From density inequalities to an energy bound: the neptunium atom

The neptunium atom has 93 electrons and a fixed nucleus, with H = Σᵢ(−½∇ᵢ² − 93/rᵢ) + W (continuum, nonrelativistic, atomic units), where W sums 1/rᵢⱼ over 4278 pairs. A state with density ρ has kinetic energy T ≥ K∫ρ^(5/3) with K = 2.235 (Lieb–Thirring, with Frank, Hundertmark, Jex and Nam's constant), and ⟨W⟩ ≥ D(ρ) − C∫ρ^(4/3) with C = 1.68 (Lieb–Oxford), where D is the Hartree energy. Use them to bound Np's lowest energy E.

Bounds are rounded outwards (lower ones down, upper ones up). Gaps and percentages come from the printed numbers.

The Hartree–Fock determinant [Rn] 5f⁶ 7s ⁸F gives E ≤ −26331. It has T = 26332 against K∫ρ^(5/3) = 19598, and a repulsion 440 below its Hartree energy against the allowance C∫ρ^(4/3) = 964 (ρ spherically averaged). So Lieb–Thirring gives away 6734, or 26% of T, and Lieb–Oxford 524.

Without W, Lieb–Thirring gives E ≥ −1.471 × 93² × 93^(1/3) ≥ −57643, where the exact shells give −93²(2/2 + 8/8 + 18/18 + 32/32 + 33/50) ≥ −40305. To keep W, use D(ρ) ≥ ∫Vρ − D(σ), which drops D(ρ − σ) ≥ 0. Here σ is a sum of Gaussians of charges q and radii a, with the potential V = Σq erf(r/a)/r. Then E ≥ 93μ − D(σ) + ∫min[Kρ^(5/3) − Cρ^(4/3) − (93/r − V + μ)ρ], minimized over ρ at each point. With (q, a) = (2.8, 0.012), (14.8, 0.056), (37, 0.19), (35.7, 0.6) and μ = −1.5, E ≥ −39975. That beats the bare shells by 330.

Instead, apply Lieb–Thirring only to a share ε of T, just to tame the concave term, and keep the rest exact. As f(ρ) = εKρ^(5/3) − Cρ^(4/3) ≥ −C²ρ/(4εK), that costs about εT + 93C²/(4εK) = 26332ε + 29.4/ε, which suggests ε ≈ 0.033. The full bound is best at ε = 0.033, which leaves 93 electrons in h = −0.4835∇² − 93/r + V − C²/(0.132K), a shift of about 9.57. Then (q, a) = (2.1, 0.012), (12.4, 0.061), (30.1, 0.2), (29.5, 0.5), (17.7, 1.5) gives D(σ) ≤ 10362.52 (the unrounded sum of self-energies near 147, 1006, 1807, 694, 83.3 and cross terms near 473, 356, 140, 28.0, 2014, 819, 165, 1861, 397, 373) and, per electron, the lower bounds 1s² −3877.42, 2s² −675.54, 2p⁶ −653.47, 3s² −176.29, 3p⁶ −165.54, 3d¹⁰ −145.00, 4s² −50.82, 4p⁶ −45.86, 4d¹⁰ −36.53, 4f¹⁴ −23.91, 5s² −18.15, 5p⁶ −16.29, 5d¹⁰ −13.05, 6s² −10.67, 6p⁶ −10.16, 7s² −9.74, 7p⁵ −9.69, so E ≥ −17314.17 − 10362.52 ≥ −27677.

A better line under f is a tangent to its convex envelope g, taken at the local value of σ: f(ρ) ≥ g(σ) + g′(σ)(ρ − σ). For ε = 0.049, g = f above ρ = (C/(2εK))³ = 451, where the determinant has about 24 electrons. Now h = −0.4755∇² − 93/r + V + g′(σ), with (q, a) = (0.17, 0.0049), (1.2, 0.011), (5.8, 0.039), (17.5, 0.11), (37.4, 0.3), (27.5, 1). The tables give its terms at a few radii (adding V's parts as rounded), and then its filled levels beside the unscreened ones.

r | σ | V | g′(σ)
0.01 | 93900 | 17 + 96 + 164 + 179 + 141 + 31 = 628 | 275
0.03 | 12300 | 6 + 40 + 140 + 175 + 140 + 31 = 532 | 45.6
0.1 | 1290 | 2 + 12 + 58 + 140 + 136 + 31 = 379 | −2.75
0.3 | 97.4 | 0.6 + 4.0 + 19.3 + 58.3 + 105.1 + 30.1 = 217.4 | −6.44
1 | 1.82 | 0.2 + 1.2 + 5.8 + 17.5 + 37.4 + 23.2 = 85.3 | −6.44
3 | under 0.001 | 0.06 + 0.40 + 1.93 + 5.83 + 12.47 + 9.17 = 29.86 | −6.44
10 | under 0.001 | 0.02 + 0.12 + 0.58 + 1.75 + 3.74 + 2.75 = 8.96 | −6.44

subshell | electrons | −93²/(1.902n²) | determinant's orbital energy | level ≥
1s | 2 | −4547 | −3801 | −3722.15
2s | 2 | −1137 | −667 | −657.14
2p | 6 | −1137 | −644 | −637.50
3s | 2 | −505 | −171 | −171.60
3p | 6 | −505 | −160 | −161.87
3d | 10 | −505 | −140 | −143.62
4s | 2 | −284 | −44.5 | −48.02
4p | 6 | −284 | −39.4 | −43.42
4d | 10 | −284 | −30.0 | −34.75
4f | 14 | −284 | −16.8 | −22.50
5s | 2 | −182 | −9.93 | −15.86
5p | 6 | −182 | −7.86 | −14.04
5d | 10 | −182 | −4.20 | −10.81
6s | 2 | −126 | −1.39 | −8.05
6p | 6 | −126 | −0.777 | −7.62
5f | 7 | −182 | −0.343 | −7.13

With D(σ) ≤ 10325.25 (the unrounded sum of self-energies near 2.35, 52.2, 344, 1111, 1860, 302 and cross terms near 19.1, 28.3, 30.5, 23.9, 5.28, 194, 214, 169, 37.2, 981, 809, 180, 2311, 540, 1112) and ∫[σg′(σ) − g(σ)] ≤ 385.90, E ≥ −16689.05 − 10325.25 − 385.90 ≥ −27401. Other shares, with σ refitted, give:

ε | constant shift: E ≥ | tangent: E ≥ | gain
0.01 | −29100 | −29092 | 8
0.02 | −27899 | −27834 | 65
0.1 | −29074 | −27628 | 1446
0.2 | −32525 | −28348 | 4177

Evaluating each step in the determinant splits the gap (uncertified):

step | constant, ε = 0.033 | tangent, ε = 0.049
Lieb–Oxford | 524 | 524
Lieb–Thirring on εT | 222 | 330
replacing f by a line | 573 | 198
D(ρ − σ) | 8 | 5
the rest (orbital relaxation, mesh and rounding) | 19 | 13

The pointwise, constant and tangent bounds miss the determinant by 52%, 5.1% and 4.1% of its energy. In the last, Lieb–Oxford causes 49% of the gap. The bound −27401 closes 92% of the bare shells' gap. Onsager's smearing, which needs no share of T, gives the best bound, E ≥ −26760. The pointwise, constant and tangent bounds took 0.3, 1 and 6 seconds, but the constant one started from the σ of Onsager's bound, which took 5.